Band bottom of a rectangular array of dots and antidots with plane group pg

A particle in the infinite continuum has H = −∇²/(4π²) + V. The cell is spanned by perpendicular vectors of lengths 1 and 1.25. With centres in fractional coordinates, V = −1 in discs of radius 0.24 centred at (0, 0.15) and (0, 0.65); V = 1 in discs of radius 0.12 centred at (0.45, 0.95) and (0.55, 0.45); and V = 0 elsewhere. Bound its least energy E₀.

Bounds are rounded outwards (lower ones down, upper ones up), and each term in a sum's upper bound is rounded up. Percentage widths come from the printed numbers.

The discs fill f = 2×π×0.24²/1.25 ≈ 0.28953 and 2×π×0.12²/1.25 ≈ 0.07238 of the cell. So ⟨V⟩ ≈ −0.21715, its variance is σ² ≈ 0.3148, and −1 ≤ E₀ ≤ −0.217. Wave vectors are listed in the reciprocal basis, so exp(2πi G·r) is periodic for integers G = (h, j), and |G|² = h² + 0.64j². The ground state is periodic, and every wave but the constant has kinetic energy t = |G|² ≥ 0.64. Temple's bound fails, since 0.64 − 1 doesn't exceed ⟨V⟩. Capping all those t at 0.64 lowers H to 0.64 + V minus 0.64 times the projector on the constant. So E is a lower bound if 0.64 + V − E is positive, with harmonic mean at least 0.64. At E = −0.641 that mean is 1/(0.28953/0.281 + 0.07238/2.281 + 0.63809/1.281) ≈ 0.6409.

The Fourier coefficients are V(G) = Σ V f F S, where F = 2J₁(x)/x at x = 2π|G| × radius, and S is the mean of exp(−2πi G·r) over the centres. Let w sum |V(G)|² over a set of equivalent G, so that by Parseval the w total σ². Among the first shells, it vanishes for (0, 1) and (0, 3). Off the constant, H ≥ t − 1, so by the Schur complement any E below −0.36 with Σ w/(t − 1 − E) ≤ ⟨V⟩ − E is a lower bound. Try E = −0.549, with F and w calculated from unrounded values:

G | count | t | x | F | S | w | w/(t − 0.451) ≤
(1, 0) | 2 | 1 | 1.51, 0.75 | 0.741, 0.931 | 1, −0.951 | 0.1554 | 0.2831
(1, 1) | 4 | 1.64 | 1.93, 0.97 | 0.601, 0.888 | 0, 0.095 − 0.294i | 0.00158 | 0.0014
(0, 2) | 2 | 2.56 | 2.41, 1.21 | 0.429, 0.829 | −0.309 − 0.951i, 0.809 + 0.588i | 0.06215 | 0.0295
(1, 2) | 4 | 3.56 | 2.85, 1.42 | 0.277, 0.767 | −0.309 − 0.951i, −0.769 − 0.559i | 0.00950 | 0.0031
(2, 0) | 2 | 4 | 3.02, 1.51 | 0.221, 0.741 | 1, 0.809 | 0.000843 | 0.0003
(2, 1) | 4 | 4.64 | 3.25, 1.62 | 0.149, 0.705 | 0, −0.182 + 0.559i | 0.00359 | 0.0009

The remaining 0.0817, or 26% of σ², has t ≥ 6.56 and adds at most 0.0134. The total, 0.3317, is under ⟨V⟩ − E ≥ 0.3318, so E₀ ≥ −0.549, which beats −0.641.

Now keep all waves below t = Λ, and write [g] for a function's matrix in them. Schur's bound subtracts ([V²] − [V]²)/(Λ − 1 − E) from [V]. Capping the kinetic energy at Λ replaces [V] by [1/(Λ + V − E)]⁻¹ − Λ + E, since a positive g is at least [1/g]⁻¹. Either way, E is a lower bound if t plus that matrix has no eigenvalue below E.

waves | Λ | Ritz (upper) | Schur | capped | width/(⟨V⟩ − E₀) | time
1 | 0.640 | −0.21 | −0.86 | −0.65 | 243% | 3 ms
9 | 2.56 | −0.356 | −0.452 | −0.429 | 40% | 4 ms
23 | 6.56 | −0.394 | −0.407 | −0.406 | 6.6% | 5 ms
71 | 18.6 | −0.3975 | −0.3997 | −0.3996 | 1.2% | 16 ms
199 | 51.6 | −0.39796 | −0.39847 | −0.39847 | 0.28% | 0.1 s
603 | 153 | −0.398115 | −0.398206 | −0.398205 | 0.050% | 1.9 s

So −0.398205 ≤ E₀ ≤ −0.398115. From 71 waves on, the width falls about as Λ^−1.5. The Ritz state has kinetic energy 0.16, and 57% and 1.5% of its weight in the two sets of discs, which fill 29% and 7.2%.

Second-order perturbation theory has Σw/t ≈ 0.1554 + 0.0010 + 0.0243 + 0.0027 + 0.0002 + 0.0008, plus at most 0.0125. Its energy, in [−0.415, −0.401], is provably too low.

At other strengths:

V scaled by | ⟨V⟩ | capped, one wave | E₀ from 199 waves
−1 | 0.217 | −0.447 | [0.0499, 0.0505]
0.25 | −0.054 | −0.086 | [−0.0662, −0.0661]
1 | −0.217 | −0.641 | [−0.39847, −0.39796]
4 | −0.869 | −3.567 | [−2.6996, −2.6944]